Completing the square for Li₄H₃¹⁴⁺ as a piece of the simple cubic lattice

Nuclei 1–7, of charges 1, 3, 3, 1, 3, 1, 3, are fixed at (0,0,0), (0,0,1), (0,1,0), (0,1,1), (1,0,0), (1,0,1) and (1,1,1), in units of 0.5. An electron in ℝ³, at distances r₁, …, r₇ from them, has H = −½Δ − 1/r₁ − 3/r₂ − 3/r₃ − 1/r₄ − 3/r₅ − 1/r₆ − 3/r₇ in atomic units. We bound its ground energy E from below by an inequality that holds point by point.

Bounds are rounded outwards (lower ones down, upper ones up), and the proved floor on W also leaves a small margin. Gaps, and the percentages of them closed, come from the printed numbers.

For any real vector field F, ‖∇ψ + Fψ‖² ≥ 0 shows that E is at least the infimum of W = V + ½div F − ½|F|², V being H's potential. With unit vectors uᵢ pointing away from the nuclei, div uᵢ = 2/rᵢ. So F = u₁ + 3u₂ + 3u₃ + u₄ + 3u₅ + u₆ + 3u₇ cancels V exactly, but reaches |F| = 15 far away and proves only E ≥ −112.5.

The point group C₃v makes the sites within {1,4,6} and {3,5,7} equivalent. The distances are
site | to 1 | to 2 | to 3 | to 4 | to 5 | to 6 | to 7
1 | 0 | 0.5 | 0.5 | 0.707 | 0.5 | 0.707 | 0.866
2 | 0.5 | 0 | 0.707 | 0.5 | 0.707 | 0.5 | 0.707
3 | 0.5 | 0.707 | 0 | 0.5 | 0.707 | 0.866 | 0.707

Keep those cusps but let F = Σ fᵢuᵢ weaken with tᵢ = rᵢ/(rᵢ + 0.5). Then V + ½div F = Σ [(fᵢ − Zᵢ)/rᵢ + ½uᵢ·∇fᵢ], Zᵢ being the charges. Tuning the coefficients, and then searching among round ones nearby, gives
f₁ = 1 − 4.2t₁ − 6.5t₁² + 2.7t₁t₂ + 3.3t₁(t₃+t₅) + 1.5t₁(t₄+t₆) − 2.8t₁t₇,
f₂ = 3 − 2t₂ − 4.7t₂² + 1.7t₂(t₁+t₄+t₆) + 0.6t₂(t₃+t₅+t₇),
f₃ = 3 − 3.7t₃ − 7.2t₃² + 2.3t₃(t₁+t₄) + 0.8t₃t₂ + 3.6t₃(t₅+t₇) − 3.2t₃t₆,
and the others by symmetry. Far away every t is 1, so Σ fᵢ = 3×(−0.2) + 3.2 + 3×1.5 = 7.1 and W = −25.205. At some nearer points, in floating point, with W from the two rounded columns before it:
point | all tᵢ | all fᵢ | V + ½div F | ½F² | W
centroid | 0.45 0.43 0.48 0.45 0.48 0.45 0.48 | −0.28 2.65 1.70 −0.28 1.70 −0.28 1.70 | −26.985 | 0.017 | −27.002
midway 1–2 | 0.33 0.33 0.53 0.53 0.53 0.53 0.60 | 0.31 2.93 1.48 −0.69 1.48 −0.69 1.45 | −22.909 | 3.477 | −26.386
midway 1–3 | 0.33 0.53 0.33 0.53 0.53 0.60 0.60 | 0.30 2.41 2.48 −0.69 1.28 −0.56 1.22 | −22.823 | 3.538 | −26.361
midway 3–5 | 0.41 0.55 0.41 0.55 0.41 0.55 0.55 | −0.06 2.35 2.04 −0.55 2.04 −0.55 1.33 | −24.196 | 2.343 | −26.539
midway 2–3 | 0.41 0.41 0.41 0.41 0.55 0.55 0.55 | −0.11 2.71 2.07 −0.11 1.37 −0.62 1.37 | −25.120 | 1.530 | −26.650
At a nucleus W stays finite, but can depend on the direction of approach: −23.28 ± 1.99 at 1, −24.75 ± 1.17 at 2 and −23.34 ± 1.17 at 3. The lowest value that a search finds is −27.038, at the distances 0.82, 0.60, 0.99, 0.82, 0.57, 0.13, 0.57 from the nuclei. Points prove nothing between them, so interval arithmetic covers space, up to symmetry, with about 200000 boxes, and proves W ≥ −27.05 in all of them and beyond. Hence E ≥ −27.05.

W is concave in the coefficients, so tuning them is a convex problem. The proved floors below come from unrounded coefficients, tuned with a penalty on their size and a margin far away to spare boxes; the last column is the optimum without those, on sample points and uncertified. If ten million boxes give no proof, the penalty is raised, and the table counts only the last try. Gaps are measured from the top of −26.370 ≤ E ≤ −26.354, which 14 Sturmian shells give in 1.8 s.
terms in fᵢ | coefficients | E ≥ | gap/(−E) | boxes | time | optimum
tᵢ | 3 | −37.9 | 44% | 3000 | 0.5 s | −37.7
up to tᵢ² | 6 | −36.3 | 38% | 7000 | 0.2 s | −35.8
up to tᵢ⁴ | 12 | −29.1 | 10% | 60000 | 0.5 s | −28.9
up to tᵢ², tᵢtⱼ | 16 | −27.01 | 2.5% | 300000 | 2.1 s | −26.95
up to tᵢ³, tᵢtⱼ | 19 | −26.55 | 0.74% | 3000000 | 16 s | −26.54
up to tᵢ⁴, tᵢtⱼ, tᵢ²tⱼ, tᵢtⱼ² | 42 | −26.55 | 0.74% | 2000000 | 13 s | −26.42

From the optimum −35.8, two more powers of tᵢ close 73% of the gap, and the products tᵢtⱼ instead close 94%. Leaving out one product and its symmetric partners lowers the optimum −26.95 to −27.11 for t₁t₃ (0.5 apart), but widens the fourth row's optimal gap by under a fifth for t₁t₂ (0.5 apart), t₁t₄ (0.707 apart), t₁t₇ (0.866 apart), t₂t₃ (0.707 apart) or t₃t₅ (0.707 apart).